Glauber dynamics of the Ising ferromagnet in a field on the triangular lattice with a site on every edge

Every site of the triangular lattice with a site on every edge (each corner site has 6 neighbours; each edge site has 2 neighbours) has a spin + or −. A configuration's weight has a factor 2 per bond with equal spins and 2 per +. At rate 1 each site is redrawn given the rest. Bound the generator's least nonzero decay rate Δ, for all large periodic systems whose sides are multiples of 6 cells.

All bounds and ranges are rounded outwards (lower limits down, upper ones up). The percentage width comes from the printed bounds.

Dobrushin's bound. A one-site difference between two coupled copies heals at rate 1. It spreads to a neighbour no faster than its influence, the total variation by which it changes that neighbour's law. So Δ ≥ 1 − Σ influence. Throughout, outside neighbours are treated as independent, even if shared or adjacent, which only adds cases. A site's law, as one neighbour (the partner) changes, with one row for each value of its odds:
other neighbours | odds +:− without the partner | P(+) if the partner is +, − | influence
corner site:
+++++ | 64:1 | 128/129, 32/33 | 32/1419
++++− | 16:1 | 32/33, 8/9 | 8/99
+++−− | 4:1 | 8/9, 2/3 | 2/9
++−−− | 1:1 | 2/3, 1/3 | 1/3
+−−−− | 1:4 | 1/3, 1/9 | 2/9
−−−−− | 1:16 | 1/9, 1/33 | 8/99
edge site:
+ | 4:1 | 8/9, 2/3 | 2/9
− | 1:1 | 2/3, 1/3 | 1/3
Here weighting corner and edge sites 7:4 multiplies each term by the neighbour's weight over the site's, and 1 − max((24/7)·1/3, (7/2)·1/3) is −1/6, so it fails.

Pairs. Minus the generator is a sum H of projectors hₓ = 1 − (conditional average over site x), which commute unless adjacent, so H² ≥ H + Σ{h,h′} over bonds. Also {h,h′} ≥ −c(th + h′/t) for any t > 0, with c the two sites' maximal correlation given the rest. The largest distinct values:
their odds without each other | joint weights | c²
1:1, 1:1 | [[2,1], [1,2]] | 3²/(3·3·3·3) = 1/9
So the largest c equals the largest influence, and this gains nothing on Dobrushin.

The coefficient of h may depend on the other sites, which h leaves alone. An exact check shows {h,h′} + ah + a′h′ ≥ 0 with these a, listed by the site's odds without its partner, for partner +, −:
corner site: 64:1 → 0.154, −0.055; 16:1 → 0.195, −0.035; 4:1 → 0.248, 0.039; 1:1 → 0.268, 0.133; 1:4 → 0.196, 0.171; 1:16 → 0.066, 0.154
edge site: 4:1 → 0.46, 0.228; 1:1 → 0.692, 0.46
Over its bonds, a site's a add up, for example, to −0.055 + 5·0.195 = 0.92 amid +++++− (corner); −2·0.035 + 4·0.248 = 0.922 amid ++++−− (corner); 3·0.039 + 3·0.268 = 0.921 amid +++−−− (corner); 4·0.133 + 2·0.196 = 0.924 amid ++−−−− (corner); 2·0.46 = 0.92 amid ++ (edge); 0.228 + 0.692 = 0.92 amid +− (edge); 2·0.46 = 0.92 amid −− (edge). The largest possible sum is 0.924, so Δ ≥ 0.076.

Clusters. A semidefinite program shares the products in H² among the bonds and the connected sets of k sites, so that each set's Σb{h,h′} + Σah is ≥ 0 for every boundary. Then Δ ≥ 1 − Σa, summed over the sets that contain a site.
k | shapes | boundary cases | Δ ≥ (each a constant) | Δ ≥ (each a depends on the neighbours) | unknowns in the latter | seconds
2 | 1 | 12 | fails (≈ −0.15) | 0.0811 | 16 | 0.03
3 | 2 | 48 | fails (≈ −0.044) | 0.159 | 54 | 0.1
4 | 2 | 88 | 0.00703 | 0.189 | 84 | 0.7
5 | 4 | 259 | 0.0324 | 0.217 | 158 | 12
Without the positive products of non-neighbours, k = 5 gives 0.108.

Upper bound. Δ ≤ ⟨H²⟩/⟨H⟩ for any test function. Take Σεₓuₓ, with u = 1, −1 on +, − and ε of one sign, of size 2:1 on corner and edge sites. With dₓ = hₓuₓ, the ratio is 1 + 2Σ_bonds Re(ε*ε′)⟨dd′⟩/Σ_sites |ε|²⟨d²⟩. Each average lies between its extremes over all boundary conditions of a surrounding patch:
patch | ⟨d²⟩ corner | ⟨d²⟩ edge | ⟨dd′⟩ | Δ ≤
8 sites (0.03 s) | 0.136 to 0.501 | 0.42 to 0.861 | −0.164 to −0.03 | 0.844
10 sites (0.02 s) | 0.137 to 0.494 | 0.424 to 0.797 | −0.152 to −0.03 | 0.836
14 sites (0.06 s) | 0.139 to 0.473 | 0.436 to 0.609 | −0.116 to −0.031 | 0.800
20 sites (0.8 s) | 0.142 to 0.381 | 0.437 to 0.589 | −0.099 to −0.0326 | 0.763
Per cell, the last is 1 + (−24·0.0326)/(4·0.381 + 3·0.589). So 0.217 ≤ Δ ≤ 0.763, a width of 72% of the upper bound.